Bounds on the strength of the ¹A₁ → ¹B₁ line of CBr₂

CBr₂ lies in the yz plane, with z pointing from C along the bisector of its two equal bonds. It has C–Br = 1.90 Å and ∠BrCBr = 111°. Ĥ is the Coulomb Hamiltonian of 16 electrons (60 more are frozen) in 11 orbitals: 11b₂² 13a₁² 12b₂² 14a₁² 5b₁² 5a₂² 13b₂² 15a₁² of Hartree–Fock (RHF) in cc-pVDZ, and the 3 virtual combinations closest to the STO-3G space. Its rounded integrals define a finite-basis problem, not the continuum one. Energies are in mEh, with totals counted from E(RHF) = −5182.520 Eh. The Fock levels are 11b₂ −1038 (92% on Br), 13a₁ −779 (55% on Br), 12b₂ −559 (69% on Br), 14a₁ −527 (69% on Br), 5b₁ −495 (85% on Br), 5a₂ −437 (100% on Br), 13b₂ −422 (99% on Br), 15a₁ −382 (55% on Br), 6b₁ 93 (86% on C), 16a₁ 217 (52% on C) and 14b₂ 291 (61% on C). Percentages are uncertified weights of orbitals on sets of like atoms and, below, of vectors in excitations i → a of the RHF determinant (only the largest are listed). The active orbitals are then relaxed to minimize the mean energy of the two states below (CASSCF), and keep their names.

ψ₀ is the lowest of 2351 ¹A₁ states and ψ₁ the lowest of 2224 ¹B₁ states (in C₂v), ω above it. Bound T = |⟨ψ₁|Σx|ψ₀⟩|, with the sum over electrons, in bohr, and this component's oscillator strength f = ⅔ωT² (ω in Eh), given sharp floors under the next level of each symmetry. The trial pairs φ₀, φ₁ start from the determinant with RHF's occupations and its best combination of single excitations (rank 0/1), and are improved by the Ritz method in their Krylov spaces. Bounds are rounded outwards. Widths are taken from the printed bounds; other table entries, intermediate steps and diagnostics use unrounded values.

As an exception, the bounds on f come from the printed ones on T and ω. The sines s₀ and s₁ and the margin e are rounded up, and the percentage after “at least” down.

ψ₁ is 90% 15a₁ → 6b₁. The second levels, rounded down and proved by untimed Cholesky factorizations, are β = 133 for ¹A₁ (73% 15a₁² → 6b₁²) and 141 for ¹B₁ (77% 14a₁ → 6b₁). Filling the highest eigenvalues of x in these orbitals, 1.07, 0.98, 0.21, 0, 0, 0, 0 and 0, with 16 electrons gives ‖Σx‖ ≤ 4.6.

A trial state with mean energy E and spread σ is within an angle tan θ ≤ σ/(β − E) of its target; call the resulting sines s₀ and s₁. Let t = |⟨φ₁|Σx|φ₀⟩|, and let Δ_j = √(‖Σx φ_j‖² − t²) be the size of whatever else the operator makes of φ_j. Splitting each ψ along and across its φ, Cauchy–Schwarz puts T within e = s₁Δ₀ + s₀Δ₁ + s₀s₁‖Σx‖ of t cos θ₀ cos θ₁.

At Krylov 12, tan θ₀ ≤ 3.541/(133 + 76.049) and tan θ₁ ≤ 8.486/(141 − 10.333), so s₀ = 0.0170 and s₁ = 0.0649. There t = 0.2205, Δ₀ = 1.24 (86% 13a₁ → 6b₁ and 4.3% 5a₂ → 14b₂) and Δ₁ = 1.00 (66% 13a₁ 15a₁ → 6b₁² and 7.6% 15a₁² → 6b₁²). So e = 0.0649×1.24 + 0.0170×1.00 + 0.0170×0.0649×4.6 ≈ 0.103, and T lies between 0.9978×0.2205 − e and 0.2205 + e, in [0.11, 0.33]. Temple's corrections σ²/(β − E) are 0.0600 and 0.551, which put ω in [85.83, 86.45] about E₁ − E₀ = 86.382.
trial pair | dimensions | ms | t | Δ₀ | Δ₁ | s₀ | s₁ | T | ω | f
rank 0/1 | 1/5 | 0.3 | 0.3452 | 1.29 | 1.04 | 0.913 | 0.978 | [0, 6.7] | [−1204, 724] | ≤ 22
Krylov 2 | 2/2 | 13 | 0.3186 | 1.22 | 1.01 | 0.570 | 0.722 | [0, 3.7] | [−44, 176] | ≤ 1.7
Krylov 4 | 4/4 | 23 | 0.2768 | 1.21 | 1.00 | 0.279 | 0.351 | [0, 1.5] | [67, 104] | [0, 0.16]
Krylov 6 | 6/6 | 31 | 0.2454 | 1.22 | 0.997 | 0.176 | 0.239 | [0, 0.91] | [78, 94] | [0, 0.052]
Krylov 8 | 8/8 | 39 | 0.2228 | 1.23 | 0.998 | 0.116 | 0.197 | [0, 0.69] | [81.4, 89.5] | [0, 0.029]
Krylov 12 | 12/12 | 53 | 0.2205 | 1.24 | 1.00 | 0.0170 | 0.0649 | [0.11, 0.33] | [85.83, 86.45] | [0.0006, 0.0063]
Krylov 16 | 16/16 | 68 | 0.2234 | 1.24 | 1.00 | 0.00371 | 0.0137 | [0.202, 0.245] | [86.309, 86.337] | [0.0023, 0.0035]
Krylov 24 | 24/24 | 97 | 0.2225 | 1.24 | 0.999 | 0.000108 | 0.000674 | [0.2215, 0.2234] | [86.330, 86.331] | [0.002823, 0.002873]

At Krylov 24, 89% of e comes from the upper state's angle alone; the upper state is 131 below its β, and the lower one 209. T's interval, of first order in the errors, is 0.85% of its middle wide, while ω's, of second order, is 0.0012%. This space has no diffuse or outer correlating orbitals, so the real line can lie far from the model's. The starting pair gives f = 0.00616, at least 114% too high.

Varying C–Br, with new orbitals, Krylov 24 gives (omitting any geometry where the exact T or ω is too small, or ψ₁ is far from the starting φ₁):
C–Br | upper state | s₀ | s₁ | T | ω
1.70 Å | 93% 15a₁ → 6b₁ | 0.000143 | 6.97×10⁻⁵ | [0.27090, 0.27140] | [81.702, 81.703]
1.90 Å | 90% 15a₁ → 6b₁ | 0.000108 | 0.000674 | [0.2215, 0.2234] | [86.330, 86.331]
2.20 Å | 81% 15a₁ → 6b₁ | 0.00133 | 0.0114 | [0.071, 0.102] | [78.412, 78.421]

So T falls at each step from 1.70 Å to 2.20 Å. The energy ω is higher at 1.90 Å than at any other value shown.